Rydberg blockade on a 9×7 array, at detuning Δ = 1.5

63 atoms sit on a square grid of spacing 1:
  1  2  3  4  5  6  7
  8  9 10 11 12 13 14
 15 16 17 18 19 20 21
 22 23 24 25 26 27 28
 29 30 31 32 33 34 35
 36 37 38 39 40 41 42
 43 44 45 46 47 48 49
 50 51 52 53 54 55 56
 57 58 59 60 61 62 63
A radius of 1.6 blockades 206 pairs. No such pair may be doubly excited. In units of half the Rabi frequency, H = −Σ σˣᵢ − Δk on the allowed configurations, where k counts excited atoms and Δ = 1.5. Bound the lowest energy E₀.

Bounds, including those on Hψ/ψ, ⟨k⟩ and the cliques' levels, are rounded outwards (lower ones down, upper ones up). Widths come from the printed bounds.

Keeping the blockade only inside the cliques {1,2,8,9}, {3,4,10,11}, {5,6,12}, {7}, {13,14,20,21}, {15,16,22,23}, {17,18,24}, {19}, {25,26,32,33}, {27,28,34,35}, {29,30,36,37}, {31}, {38,39,45,46}, {40,41,47,48}, {42,49}, {43,44,50}, {51,52,58,59}, {53,54,60,61}, {55,56,62,63}, {57} enlarges the space, which can only lower the energy. Each clique is then a superatom whose drive grows as √size, with lowest level −(1.5 + √(2.25 + 4×4))/2 > −2.887, −(1.5 + √(2.25 + 4×3))/2 > −2.638, −(1.5 + √(2.25 + 4×2))/2 > −2.351 and −(1.5 + √(2.25 + 4×1))/2 = −2, so E₀ ≥ −12×2.887 − 3×2.638 − 2.351 − 4×2 = −52.909. Keeping it inside the larger parts {1…31} and {32…63}, with 45,388 and 60,326 states, certified diagonalization gives E₀ ≥ −21.345 − 21.534 = −42.879.

Off-diagonal elements are ≤ 0, so E₀ ≥ min Hψ/ψ for any ψ > 0 (Barta). The N(k) configurations with k excitations leave at most F(k) atoms free to be excited. Take ψ = 0.85ᵏ. Then Hψ/ψ (last column) is lowest for an excited set that leaves the most free:
k | N | F | −k/0.85 − 1.5k − 0.85F ≥
0 | 1 | 63 | −53.55
1 | 63 | 59 | −52.83
2 | 1747 | 55 | −52.11
3 | 28,185 | 51 | −51.38
4 | 294,753 | 49 | −52.36
5 | 2,108,332 | 45 | −51.64
6 | 10,614,987 | 41 | −50.91
7 | 38,168,864 | 37 | −50.19
8 | 98,534,018 | 35 | −51.17
9 | 182,342,031 | 31 | −50.44
10 | 240,275,603 | 27 | −49.72
11 | 223,171,741 | 25 | −50.7
12 | 144,498,496 | 21 | −49.97
13 | 64,688,068 | 17 | −49.25
14 | 19,960,640 | 15 | −50.23
15 | 4,225,167 | 11 | −49.5
16 | 603,008 | 9 | −50.48
17 | 55,741 | 5 | −49.75
18 | 3095 | 3 | −50.73
19 | 90 | 1 | −51.71
20 | 1 | 0 | −53.53
So this ψ gives E₀ ≥ −53.55. From above, ψ = 0.9ᵏ weights the rows by N×0.81ᵏ, mostly k = 6 (2.4%), k = 7 (6.9%), k = 8 (14.4%), k = 9 (21.7%), k = 10 (23.1%), k = 11 (17.4%), k = 12 (9.1%) and k = 13 (3.3%). The unrounded weights give ⟨k⟩ ≥ 9.653, so E₀ ≤ −(1.5 + 2/0.9)⟨k⟩ ≤ −35.93.

Now let ψ be any function of k. Barta gives E₀ ≥ −49.95 if every ratio r(k) = ψ(k+1)/ψ(k) has F(k)r(k) ≤ 49.95 − 1.5k − k/r(k−1). Rounding each down:
  r(0) = 49.95/63 → 0.7928
  r(1) = (49.95 − 1.5 − 1/0.7928)/59 → 0.7998
  r(2) = (49.95 − 3 − 2/0.7998)/55 → 0.8081
  r(3) = (49.95 − 4.5 − 3/0.8081)/51 → 0.8183
  then 0.7971, 0.8039, 0.8167, 0.8345, 0.8103, 0.8175, 0.8413, 0.8149, 0.8202, 0.8588, 0.8432, 0.8782, 0.8589, 0.9314, 1.208, 5.7215
and finally 49.95 − 30 − 20/5.7215 ≈ 16 ≥ 0. This is a tridiagonal eigenproblem with squared off-diagonals (k+1)F(k) = 63, 118, 165, 204, 245, 270, 287, 296, 315, 310, 297, 300, 273, 238, 225, 176, 153, 90, 57, 20. Rayleigh's upper bound replaces F(k) by its mean (k+1)N(k+1)/N(k), giving 63, 111, 145, 167, 179, 181, 176, 165, 150, 132, 112, 93.2, 75.7, 60.5, 47.6, 36.5, 26.7, 18.0, 10.5, 4.44.

Barta's and Rayleigh's bounds, each optimized separately, with parameters counted after symmetry and widths relative to the 6.13 that driving provably gains below −30:
  ψ(k), from the two tridiagonal eigenvalues (20 parameters): [−49.95, −36.13], 225%
The larger parts do better from below, and narrow that to [−42.879, −36.13], 110%.

Elsewhere ψ(k) gives [−13.14, −11.79] at Δ = −4, [−33.43, −25.00] at Δ = 0, [−56.65, −42.93] at Δ = 2 and [−401.03, −400.22] at Δ = 20. For large Δ the ends approach −20Δ − 20/Δ and −20Δ − 4.44/Δ.